Moment hierarchy for a compass-type model on the J₁–J₂ diamond lattice, K = (1, 0.4, 0.6)

Spins 1/2 with Pauli matrices σ = (X, Y, Z) sit on the infinite J₁–J₂ diamond lattice. Its 3D cell has two sites (A1, A2), and A2(0,0,−1) is A2 shifted by (0,0,−1) cells. Each cell's 16 bonds form three symmetry classes:
class 1, K₁ = 1: x-bonds A1–A2, A1–A2(0,0,−1); y-bonds A1–A2(1,0,0), A1–A2(0,1,0) (first neighbours, making a connected net)
class 2, K₂ = 0.4: x-bonds A1–A1(1,0,0), A1–A1(0,1,1), A2–A2(1,0,0), A2–A2(0,1,1); y-bonds A1–A1(0,1,0), A1–A1(1,0,1), A2–A2(0,1,0), A2–A2(1,0,1) (second neighbours, making separate nets)
class 3, K₃ = 0.6: x-bonds A1–A1(1,−1,0), A2–A2(1,−1,0); y-bonds A1–A1(0,0,1), A2–A2(0,0,1) (second neighbours, making sheets)
H = Σ K σᵞᵢσᵞⱼ counts each bond once. Here γ is the bond's own axis. Bound the ground-state energy per site, e.

Bounds and proved ranges are rounded outwards (lower ends down, upper ends up). Gaps and percentages come from the printed numbers.

Let k₁, k₂, k₃ be the means of ⟨σᵞσᵞ⟩ over each class. Then e = 2k₁ + 1.6 k₂ + 1.2 k₃. A symmetry that permutes the bonds' axes permutes X, Y and Z with them, by a rotation that includes time reversal if the permutation is odd. Squares give a first bound. Products are symmetrized, so that anticommuting strings cancel, and a string outside H is bounded by ±1.
Call A1 site 0 and A2, A2(0,0,−1), A2(1,0,0), A2(0,1,0), A1(1,0,0), A1(−1,0,0), A1(0,1,1), A1(0,−1,−1), A1(0,1,0), A1(0,−1,0), A1(1,0,1), A1(−1,0,−1), A1(1,−1,0), A1(−1,1,0), A1(0,0,1), A1(0,0,−1) sites 1 to 16, with T₁ = X₀X₁+X₀X₂+Y₀Y₃+Y₀Y₄, T₂ = X₀X₅+X₀X₆+X₀X₇+X₀X₈+Y₀Y₉+Y₀Y₁₀+Y₀Y₁₁+Y₀Y₁₂ and T₃ = X₀X₁₃+X₀X₁₄+Y₀Y₁₅+Y₀Y₁₆. For V = 6.7 + T₁ + 0.4 T₂ + 0.6 T₃,
  0 ≤ V² = 44.89 + 13.4 T₁ + 5.36 T₂ + 8.04 T₃ + T₁² + 0.8 T₁T₂ + 1.2 T₁T₃ + 0.16 T₂² + 0.48 T₂T₃ + 0.36 T₃².
On average T₁ = 4k₁, T₂ = 8k₂, T₃ = 4k₃, T₁² ≤ 8, T₁T₂ ≤ 16, T₁T₃ ≤ 8, T₂² ≤ 32, T₂T₃ ≤ 16 and T₃² ≤ 8, so 53.6 k₁ + 42.88 k₂ + 32.16 k₃ ≥ −90.97.
Multiplying by 0.03731 gives e ≥ −3.3941 + R, with the remainder R = 0.00019 k₁ + 0.00015 k₂ + 0.00012 k₃ (rounded away from zero). Since k₁ ≥ −1, k₂ ≥ −1 and k₃ ≥ −1, R ≥ −0.00046. So e ≥ −3.3946.

Any state bounds e from above. These repeat a unit along the given cell vectors, perhaps with commuting or disjoint gates on top, so that interval arithmetic can evaluate them on the infinite lattice.
optimized unit | repeated by | e ≤
ten unentangled spins | (2,−1,0) (1,1,1) (1,0,2) | −1.7949
ten spins with 80 commuting gates exp(−iθSᶻSᶻ), one a bond, in local axes | (2,−1,0) (1,1,1) (1,0,2) | −1.8502
one 10-site cluster | (2,−1,0) (1,1,1) (1,0,2) | −1.8177
one 10-site cluster joined by two 4-site and one 2-site gate | (2,−1,0) (1,1,1) (1,0,2) | −1.8374

The matrix ⟨P†Q⟩ over any list of operators is positive semidefinite in every state. A ground state averaged over symmetries keeps its energy, so entries can be equated under translations and 8 point operations, and many vanish or coincide by spin symmetries and time reversal. Optimizing over the remaining entries, or moments, is a semidefinite program, whose dual certificate is verified in interval arithmetic. The list is centred on A1, with 1 included, and reach is the sum of an operator's sites' distances from the centre, in bonds. For example, with A1, A2, A2(1,0,0), A1(1,0,0) as sites 0 to 3, the matrix's real part includes
P \ Q | X₀ | X₁ | X₃ | iZ₀Y₂
X₀ | 1 | k₁ | k₂ | k₁
X₁ | k₁ | 1 | ⟨X₁X₃⟩ | 0
X₃ | k₂ | ⟨X₁X₃⟩ | 1 | 0
iZ₀Y₂ | k₁ | 0 | 0 | 1

rung | operators added (how many) | moments | e ≥ | relative gap to −1.8502 | uncertified k₁, k₂, k₃ | seconds
1 | X, Y, Z to reach 1 (51); H's own bond strings to reach 1 (16) | 47 | −2.8333 | 53% | −0.60, −0.57, −0.60 | <0.1
2 | X, Y, Z to reach 2 (249); H's own bond strings to reach 2 (58) | 520 | −2.8330 | 53% | −0.60, −0.58, −0.60 | 0.4
3 | other Pauli strings on bonds to reach 1 (128) | 782 | −2.1641 | 17% | −0.49, −0.36, −0.51 | 0.6
4 | X, Y, Z to reach 3 (717); H's own bond strings to reach 4 (424) | 5954 | −2.1393 | 16% | −0.49, −0.36, −0.49 | 94

Starting from rung 3's −2.1641, each group of operators is either dropped or extended by one shell, and the extensions' gains were used to choose rung 4:
operators | e ≥ if dropped | next reach (how many) | moments | e ≥ if extended
X, Y, Z | −2.2353 | 3 (717) | 1411 | −2.1447
H's own bond strings | −2.1865 | 3 (214) | 2687 | −2.1581
other Pauli strings on bonds | −2.8330 | not run | – | –
Dropping other Pauli strings on bonds costs most, 0.6689 or 213% of that rung's gap. Of the extensions that were run, that of X, Y, Z gains most, 0.0194 or 6.2% of that rung's gap.

Rung 4 raises the −3.3946 worked out above to −2.1393, with a separate certificate that isn't printed. So −2.1393 ≤ e ≤ −1.8502, which is 0.0553 to 0.3444 below the unentangled state's −1.7949. Minimizing and maximizing a mean under rung 3 and e ≤ −1.8502 bounds it too.
symmetry-averaged mean | rung 4, uncertified | best trial state | proved range
k₁ | −0.486 | −0.396 | −0.601 to −0.180
k₂ | −0.362 | −0.375 | −0.564 to −0.027
k₃ | −0.491 | −0.382 | −0.620 to 0.011

At other values of K₂, rung 3 and a state with commuting gates, its repeating unit and angles chosen afresh for each row, give these bounds, beside the rung's uncertified means:
K₂ | e ≥ | e ≤ | relative gap | k₁ | k₂ | k₃
−0.2 | −1.9179 | −1.7122 | 12% | −0.54 | 0.25 | −0.53
0 | −1.8081 | −1.7060 | 6.0% | −0.57 | 0.00 | −0.55
0.2 | −1.9179 | −1.7122 | 12% | −0.54 | −0.25 | −0.53
0.6 | −2.4962 | −2.1524 | 16% | −0.42 | −0.46 | −0.45
0.8 | −2.8867 | −2.4582 | 17% | −0.39 | −0.51 | −0.41
1.2 | −3.7243 | −3.1468 | 18% | −0.36 | −0.54 | −0.37